A ring of 17 squares around 1/6 of a flux quantum

· A · · · ·
B C D E F ·
G ○ ○ ○ H I
J K ○ L M ·
· N O P Q ·

A flux f = 1/6 threads the hole ○, and the lettered unit squares are field-free, with Neumann walls. Bound the lowest eigenvalue λ₁ of the continuum magnetic Laplacian.

Bounds, including those on the difference between two levels, are rounded outwards (lower ones down, upper ones up). Gaps and that difference come from the printed bounds.

For an upper bound, let ψ have constant modulus, and let its phase change only across the strips from the hole to the outside: D, E, G and O of length 1; AC, HI, JK, KN, LM and LP of length 2. They cross at right angles in K and L, and add like resistors, to Σ1/length = 7, so λ₁ ≤ (π/3)²/(17×7) ≤ 0.00922.

From below, split ψ into its means on the squares and a remainder, which costs at least π². That gives 1/λ₁ ≤ 1/a + 1/π², where a is the lowest level of the squares' graph Laplacian, with the phase π/3 on NO. Less 0.00494, that matrix has these Gaussian pivots:

square | neighbours | diagonal | pivot
A | C | 0.99506 | 0.995
B | C G | 1.99506 | 1.995
C | A B D | 2.99506 | 1.489
D | C E | 1.99506 | 1.323
E | D F | 1.99506 | 1.239
F | E H | 1.99506 | 1.188
G | B J | 1.99506 | 1.152
H | F I M | 2.99506 | 2.128
I | H | 0.99506 | 0.525
J | G K | 1.99506 | 1.107
K | J N | 1.99506 | 1.092
L | M P | 1.99506 | 1.995
M | H L Q | 2.99506 | 1.574
N | K O | 1.99506 | 1.071
O | N P | 1.99506 | 1.061
P | L O Q | 2.99506 | 1.359
Q | M P | 1.99506 | 0.00015

All 17 are positive, so a > 0.00494 and λ₁ ≥ 0.00493. On Crouzeix–Raviart triangles of diameter h:

h | edges | Liu's bound | linear Ritz | gap/Ritz | time
1 | 118 | 0.00560 | 0.00725 | 23% | 20 ms
1/2 | 440 | 0.00599 | 0.00666 | 10% | 40 ms
1/4 | 1696 | 0.00617 | 0.00644 | 4.2% | 80 ms
1/8 | 6656 | 0.00624 | 0.00636 | 1.9% | 0.3 s

Given Liu's bound on a higher level, Lehmann–Goerisch with quartic elements encloses two.

f | graph bound | given | λ₁ | λ₂ | strips' bound
1/12 | 0.00122 | λ₃ ≥ 0.272 | 0.001577 to 0.001578 | 0.1767 to 0.1768 | π²/4284 ≤ 0.00231
1/6 | 0.00493 | λ₃ ≥ 0.304 | 0.006298 to 0.006300 | 0.1513 to 0.1514 | π²/1071 ≤ 0.00922
1/4 | 0.0109 | λ₃ ≥ 0.34 | 0.01412 to 0.01413 | 0.1248 to 0.1249 | π²/476 ≤ 0.0208
1/3 | 0.0194 | λ₃ ≥ 0.378 | 0.02497 to 0.02499 | 0.1000 to 0.1001 | 4π²/1071 ≤ 0.0369
5/12 | 0.0300 | λ₃ ≥ 0.414 | 0.03852 to 0.03854 | 0.07792 to 0.07794 | 25π²/4284 ≤ 0.0576
1/2 | 0.0386 | λ₃ ≥ 0.432 | 0.05014 to 0.05015 | 0.06343 to 0.06344 | π²/119 ≤ 0.0830

At f = 1/2 they avoid crossing by 0.0132 to 0.0133, and the lower quartic state has these probabilities, in percent and uncertified:

   ·  0.6    ·    ·    ·    ·
<0.1  0.6  2.4  5.3  8.0    ·
 0.5    ○    ○    ○  9.9 10.6
 1.9  3.5    ○ 10.9 11.1    ·
   ·  5.3  7.8 10.3 11.3    ·